Closed-form bounds for a C₂₄H₁₈ hydrocarbon with four hexagons in the Hubbard model

The molecule is C₂₄H₁₈, with the SMILES C=Cc1cccc2cc(C=Cc3ccccc3)c3ccccc3c12. Its 24 carbons, numbered in that order, have one π orbital each, and the 27 bonds are 1–2–…–17, 18–19–…–24, 3–24, 7–24, 9–18, 12–17 and 18–23. The Hamiltonian is H = −t Σ hᵢⱼ + U Σ nᵢ↑nᵢ↓, where hᵢⱼ = Σσ (c†ᵢσ cⱼσ + h.c.) hops along a bond. Here t = 1 and U = 3, so energies are in units of t.

We bracket E₀, the lowest energy of this finite lattice model with 24 π electrons, from the bond graph and its spectrum. Working figures are rounded, while bounds come from interval arithmetic.

Bounds are rounded outwards (lower ones down, upper ones up), and working figures to the nearest. Gaps and percentages come from the printed bounds, and a percentage after “at least” is rounded down.

The graph is bipartite, with the 12 atoms 1, 3, 5, 7, 9, 11, 13, 15, 17, 19, 21 and 23 on one sublattice and 12 on the other, so by Lieb's theorem the ground state has spin 0. Its adjacency matrix A has no zero eigenvalues, and the eigenvalues are ±x, where y = x² solves y¹² − 27y¹¹ + 314y¹⁰ − … + 100 = 0. So x = 2.50529, 2.15786, 2.02764, 1.76526, 1.48973, 1.33726, 1.25643, 1 (twice), 0.86002, 0.59039 and 0.40664. Dropping the repulsion gives E₀ ≥ −2Σx ≥ −32.794.

Langer and Mattis's bound splits H − 18 by spin, into two copies of Tσ + 0.75Σsᵢ(nᵢσ − ½), where Tσ is one spin's hopping and sᵢ = 2nᵢ,−σ − 1 = ±1 is conserved. With s the diagonal matrix of those signs, each is at least −½tr√(A² + 0.5625 − 0.75(As + sA)). Changing sign on one sublattice reverses only the last term, so by concavity it can be dropped:
E₀ ≥ 18 − tr√(A² + 0.5625) ≈ 18 − 2(2.6151 + 2.2845 + 2.1619 + 1.9180 + 1.6679 + 1.5332 + 1.4633 + 2×1.2500 + 1.1411 + 0.9545 + 0.8531) = −20.1852, and the certified bound is E₀ ≥ −20.186.

Counting closed walks avoids the eigenvalues. From tr A² = 54, Jensen's inequality gives E₀ ≥ 18 − 24√(9/4 + 0.5625) ≥ −22.250. The graph has 27 bonds, 37 two-bond paths, 52 three-bond paths, seven three-armed stars and four 6-cycles, so tr A⁴ = 2×27 + 4×37 = 202 and tr A⁶ = 2×27 + 12×37 + 6×52 + 12×7 + 12×4 = 942. The Gauss rule with these moments of y = x² has nodes at the roots of 483y² − 2925y + 2516, 1.0381 and 5.0178, with weights 16.6916 and 7.3084. It can only overestimate √(y + 0.5625), whose fourth derivative is negative, so E₀ ≥ −20.382, which recovers 91% of the 2.064 that Jensen lost.

For upper bounds, let the two spins fill the negative levels of −A with opposite staggered potentials ±Δ. At Δ = 0.9, with ω = √(x² + Δ²), each eigenvalue ±x contributes −x²/ω to the hopping energy and Δ/ω to the total staggered moment.

x | eigenvalues | ω | x²/ω | Δ/ω
2.50529 | 2 | 2.6620 | 2.3578 | 0.3381
2.15786 | 2 | 2.3380 | 1.9916 | 0.3849
2.02764 | 2 | 2.2184 | 1.8533 | 0.4057
1.76526 | 2 | 1.9814 | 1.5727 | 0.4542
1.48973 | 2 | 1.7405 | 1.2751 | 0.5171
1.33726 | 2 | 1.6119 | 1.1094 | 0.5583
1.25643 | 2 | 1.5455 | 1.0214 | 0.5823
1.00000 | 4 | 1.3454 | 0.7433 | 0.6689
0.86002 | 2 | 1.2448 | 0.5942 | 0.7230
0.59039 | 2 | 1.0764 | 0.3238 | 0.8361
0.40664 | 2 | 0.9876 | 0.1674 | 0.9113

The hopping energy is −27.5066, and the moment per atom is m = 0.58740. Each atom's double occupancy is (1 − mᵢ²)/4, and uneven moments only lower the total, so this spin-density wave's repulsion is at most 18(1 − m²) ≈ 11.7893, and E₀ ≤ −15.717. A self-consistent unrestricted determinant reaches −15.778, with |n↑ − n↓| = 0.77 (1), 0.64 (11), 0.63 (8, 10), 0.62 (2), 0.60 (4, 6), 0.59 (13, 17), 0.58 (19, 22), 0.57 (5, 15), 0.56 (14, 16, 20, 21), 0.50 (9, 24), 0.49 (3), 0.47 (12, 18, 23) and 0.46 (7) on the atoms in brackets.

The free determinant Φ can also be mixed with Σ(nᵢ↑ − ½)(nᵢ↓ − ½)Φ. Φ's bond orders pᵢⱼ = (sign A)ᵢⱼ run from 0.419 on 2–3 to 0.903 on 1–2. Before rounding, they have Σp⁴ = 4.555 over all pairs and Σp³ = 6.663 over bonds. By Wick's theorem the new state has norm² v = (24 + 2×4.555)/16 = 2.069, and lies (32.793 + 2×6.663)/(4v) = 5.573 above Φ. This two-state mixture has about −14.793 + 2.7865 − √(2.7865² + 9v), and gives E₀ ≤ −17.143.

A product of singlets puts the six-electron ground state on the hexagons {3, 4, 5, 6, 7, 24}, {12, 13, 14, 15, 16, 17} and {18, 19, 20, 21, 22, 23} (at most −4.4333 each) and the two-electron one on 1–2, 8–9 and 10–11 (1.5 − √6.25 = −1.0000 each). The other six bonds average to zero, so E₀ ≤ −16.299.

With the two-state mixture, −20.186 ≤ E₀ ≤ −17.143, a gap of 18% of that state's binding energy from separate atoms. A matrix-product state of bond dimension 200 reaches −18.464, so at least 43% of that gap is on the upper side. Redoing the closed-form constructions at other U, with Δ retuned (to 0, the free determinant, for U ≤ 2), gives:

U | E₀ ≥ | ≤ spin-density wave | ≤ two-state mixture | ≤ product of singlets | gap to the best of these
0.5 | −29.971 | −29.793 | −29.884 | −27.122 | 0.29%
1 | −27.488 | −26.793 | −27.142 | −24.487 | 1.3%
2 | −23.387 | −20.793 | −22.011 | −19.936 | 6.3%
4 | −17.647 | −12.435 | −12.400 | −13.491 | 31%
8 | −11.402 | −6.599 | 6.153 | −7.560 | 51%
16 | −6.404 | −3.355 | 42.809 | −3.919 | 63%